Low levels of the soft-core Coulomb potential, bounded by tangent power laws

In the continuum in three dimensions, H = −½∇² + V(r) in atomic units, with V(r) = −1/√(r² + 100). A level (n,ℓ) has n radial nodes and angular momentum ℓ. Bound (0,0), (0,1), (1,0), (0,2), (0,3), (1,2), (0,4), (2,1) and (3,0), with errors relative to each level's binding energy.

Bounds are rounded outwards (lower ones down, upper ones up). Errors and gaps come from the printed numbers.

Here V′ = r/(100 + r²)^(3/2) is positive, and V″ = −2(r² − 50)/(100 + r²)^(5/2). If V is a convex function of h(r), each tangent c + a h lies below V and bounds every level from below, by min–max. Concavity gives upper bounds. Any contact radius t is valid. The tables round the best t, and give the tangent's a and c, the level in the potential a h, and the bound that results. Errors are measured from the middle of the node count's intervals, in the last table.

For h = −1/r, rV″ + 2V′ = 300r/(100 + r²)^(5/2) is positive, so V is convex in h. Then a = t³/(100 + t²)^(3/2) and c = −100/(100 + t²)^(3/2). The Coulomb levels give E ≥ c − 0.5a²/N², with N = n + ℓ + 1. This is best where t³V′ = t⁴/(100 + t²)^(3/2) equals N².
level | N | t | a | c | level of a h | lower | error
(0,0) | 1 | 6.4 | 0.15664 | −0.05975 | −0.01227 | −0.0721 | 13%
(0,1) | 2 | 10.5 | 0.3797 | −0.03280 | −0.01802 | −0.0509 | 10%
(1,0) | 2 | 10.5 | 0.3797 | −0.03280 | −0.01802 | −0.0509 | 37%
(0,2) | 3 | 15.3 | 0.5865 | −0.01638 | −0.01911 | −0.0355 | 7.1%
(0,3) | 4 | 21 | 0.7360 | −0.00795 | −0.01693 | −0.0249 | 4.6%
(1,2) | 4 | 21 | 0.7360 | −0.00795 | −0.01693 | −0.0249 | 16%
(0,4) | 5 | 29 | 0.84491 | −0.003464 | −0.014277 | −0.01775 | 2.7%
(2,1) | 4 | 21 | 0.7360 | −0.00795 | −0.01693 | −0.0249 | 32%
(3,0) | 4 | 21 | 0.7360 | −0.00795 | −0.01693 | −0.0249 | 54%

For h = r², rV″ − V′ = −3r³/(100 + r²)^(5/2) is negative, so V is concave in h. Then a = 0.5/(100 + t²)^(3/2) and c = −0.5(200 + 3t²)/(100 + t²)^(3/2). The oscillator gives E ≤ c + M√(0.5a), with M = 4n + 2ℓ + 3. This is best where t³V′ = t⁴/(100 + t²)^(3/2) equals 0.25M².
level | M | t | a | c | level of a h | upper | error
(0,0) | 3 | 8.4 | 0.0002245 | −0.09241 | 0.03178 | −0.0606 | 4.9%
(0,1) | 5 | 12.8 | 0.0001167 | −0.08068 | 0.03819 | −0.0424 | 8.2%
(1,0) | 7 | 18.2 | 0.000055833 | −0.06665 | 0.03699 | −0.0296 | 20%
(0,2) | 7 | 18.2 | 0.000055833 | −0.06665 | 0.03699 | −0.0296 | 11%
(0,3) | 9 | 25 | 0.00002561 | −0.05315 | 0.03221 | −0.0209 | 12%
(1,2) | 11 | 34 | 0.00001123 | −0.04120 | 0.02607 | −0.0151 | 29%
(0,4) | 11 | 34 | 0.00001123 | −0.04120 | 0.02607 | −0.0151 | 13%
(2,1) | 13 | 45 | 5.104×10⁻⁶ | −0.03203 | 0.02077 | −0.0112 | 41%
(3,0) | 15 | 59 | 2.333×10⁻⁶ | −0.02483 | 0.01620 | −0.0086 | 47%

A validated node count gives the true levels. They are shown with the gap between the best bounds above, the uncertified mean radius, and the local power 1 + rV″/V′ there:
level | E between | envelope gap | ⟨r⟩ | power
(0,0) | −0.06374 and −0.06373 | 18% | 8.33 | 0.77
(0,1) | −0.04620 and −0.04619 | 18% | 12.8 | 0.14
(1,0) | −0.03716 and −0.03715 | 57% | 17.7 | −0.27
(0,2) | −0.03316 and −0.03315 | 18% | 18.0 | −0.29
(0,3) | −0.02381 and −0.02380 | 17% | 24.6 | −0.57
(1,2) | −0.02142 and −0.02141 | 46% | 30.7 | −0.71
(0,4) | −0.017292 and −0.017291 | 15% | 32.9 | −0.75
(2,1) | −0.01883 and −0.01882 | 73% | 37.3 | −0.80
(3,0) | −0.01621 and −0.01620 | 101% | 44.6 | −0.86

Of the eight steps between these levels in order of energy, the envelopes prove (0,0) < (0,1) and (0,2) < (0,3). Convexity in −1/r itself (Baumgartner–Grosse–Martin) puts (1,0) above (0,1), (1,2) above (0,3), (2,1) above (1,2) and (3,0) above (2,1), in fact by 0.0090, 0.0024, 0.0026 and 0.0026. Concavity in r² puts (1,0) below (0,2) and (1,2) below (0,4), in fact by 0.0040 and 0.0041.